The ground-state spin of Cr₁₅ as a ring of 15 with third-neighbour bonds

All 15 sites are Cr³⁺ (s = 3/2). H = Σ J Sᵢ·Sⱼ over 30 bonds (model values, cm⁻¹):
J = 16 on 1–2, 1–15, 2–3, 3–4, 4–5, 5–6, 6–7, 7–8, 8–9, 9–10, 10–11, 11–12, 12–13, 13–14, 14–15
J = 8 on 1–4, 1–13, 2–5, 2–14, 3–6, 3–15, 4–7, 5–8, 6–9, 7–10, 8–11, 9–12, 10–13, 11–14, 12–15
Without diagonalizing, which total spin from 1/2 to 45/2 has the least energy E(S)? M is the total Sᶻ.

Bounds are rounded outwards (lower ones down, upper ones up). Differences and the percentage come from the printed bounds.

Lieb–Mattis fails on the loop 1–4–7–10–13–1, with its 5 antiferromagnetic bonds. A best collinear state turns 2, 4, 6, 8, 10, 12, 14 down and frustrates 1–13, 1–15, 2–14, 3–15, for an energy −810 + 2×90 = −630 and |M| = 3/2.

S(A) sums the spins on the sites A, and a ⊗ b → c gives the sizes of two spins and of their sum. In a coupled state Sᵢ acts as gᵢS(A) (projection theorem), with g = 1 at first. Joining A to B adds the energy K times the product S(A)·S(B), where K = Σ J gᵢgⱼ over the bonds between them:
  Align S(1,12,14) to 9/2: g = 1/3.
  Align S(2,4,6) to 9/2: g = 1/3.
  Align S(3,5) to 3: g = 1/2.
  Align S(7,9,11) to 9/2: g = 1/3.
  Align S(8,10) to 3: g = 1/2.
  Align S(13,15) to 3: g = 1/2.
  S(7,9,11) with S(8,10), 9/2 ⊗ 3 → 3/2: product (3.75 − 24.75 − 12)/2 = −16.5, K = 4×16×(1/3)×(1/2) + 2×8×(1/3)×(1/2) = 40/3, energy −220; g scales by (24.75 − 16.5)/3.75 = 11/5 and −6/5.
  S(1,12,14) with S(13,15), 9/2 ⊗ 3 → 3/2: product (3.75 − 24.75 − 12)/2 = −16.5, K = 2×8×(1/3)×(1/2) + 4×16×(1/3)×(1/2) = 40/3, energy −220; g scales by (24.75 − 16.5)/3.75 = 11/5 and −6/5.
  S(1,12,13,14,15) with S(7…11), 3/2 ⊗ 3/2 → 2: product (6 − 3.75 − 3.75)/2 = −0.75, K = 2×8×(11/15)×(11/15) + 16×(11/15)×(11/15) + 8×(−3/5)×(−3/5) = 904/45, energy −226/15; g scales by 1/2 and 1/2.
  S(2,4,6) with S(3,5), 9/2 ⊗ 3 → 3/2: product (3.75 − 24.75 − 12)/2 = −16.5, K = 4×16×(1/3)×(1/2) + 2×8×(1/3)×(1/2) = 40/3, energy −220; g scales by (24.75 − 16.5)/3.75 = 11/5 and −6/5.
  S(1,7…15) with S(2…6), 2 ⊗ 3/2 → 1/2: product (0.75 − 6 − 3.75)/2 = −4.5, K = 2×16×(11/30)×(11/15) + 4×8×(11/30)×(11/15) + 2×8×(−3/5)×(−3/10) = 904/45, energy −90.4.
So min E ≤ −3×220 − 226/15 − 90.4 = −11482/15, with S = 1/2. A matrix-product state certifies E(1/2) ≤ −877.91. Any sector with a lower bound above that is out.

Split H − 48M into solvable pieces and their symmetry images, whose minima add up to a lower bound. M′ is a piece's own M:
  4 S(1,3)·S(2,4) − 8M′ is least at 3 ⊗ 3 → 1: 4×(−11) − 8×1 = −52 [15 images]
  2 S(1,3)·S(4,15) − 4M′ is least at 3 ⊗ 3 → 1: 2×(−11) − 4×1 = −26 [15 images]
Bonds in several pieces get their full J: 3×4 + 2×2 = 16 on 1–2; 4 + 2×2 = 8 on 1–4 (and bonds equivalent by symmetry). The pieces' fields total 4×8 + 4×4 = 48 on every site. The sum is −15×52 − 15×26 = −1170, so at M = S, E(S) ≥ −1170 + 48S. That reaches −877.91 at S ≈ 6.09, and excludes S ≥ 13/2.

A moment bound minimizes ⟨H⟩ requiring only ⟨O†O⟩ ≥ 0 for spin polynomials O of a given degree (at degree 3, scalars and vectors on connected sites), and that S² acts as S(S+1) in the moments used. Optimality adds two facts about a sector's lowest state: ⟨[H, Sᵢ·Sⱼ×Sₖ]⟩ = 0, and ⟨[O, [H, O]]⟩ ≥ 0 for O = Σ c Sᵢ·Sⱼ. Certified bounds on E(S) (costs are for S = 1/2), with a dash where one wasn't run:
S | multiplets | degree 1 (7 moments, <0.1 s) ≥ | degree 2 (231, 0.2 s) ≥ | + optimality (231, 0.4 s) ≥ | + degree 3 (1887, 12 s) ≥ | trial ≤
1/2 | 4,833,010 | −1242.09 | −889.41 | −886.88 | −880.61 | −877.91
3/2 | 8,976,188 | −1232.86 | −880.64 | −877.67 | −871.72 | −865.06
5/2 | 1.2×10⁷ | −1217.49 | −865.22 | – | – | –
7/2 | 1.3×10⁷ | −1195.97 | −842.96 | – | – | –
9/2 | 1.3×10⁷ | −1168.29 | −813.97 | – | – | –
11/2 | 1.2×10⁷ | −1134.47 | −778.37 | – | – | –
The spins not listed are already excluded.

Degree 1 removes none; degree 2 removes S = 5/2 to 11/2; optimality removes S = 3/2. E(1/2) is enclosed to 2.7 cm⁻¹ (0.31% of 877.91). So the ground state has S = 1/2, and not the collinear 3/2. The lowest level of another spin lies between −871.72 + 877.91 = 6.19 and −865.06 + 880.61 = 15.55 cm⁻¹ higher.

Uncertified, symmetrized ⟨Sᵢ·Sⱼ⟩ at S = 1/2 in the last relaxation (trial state in brackets), for one bond of each symmetry class: −2.71 (−2.70) on 1–2, −1.92 (−1.92) on 1–4.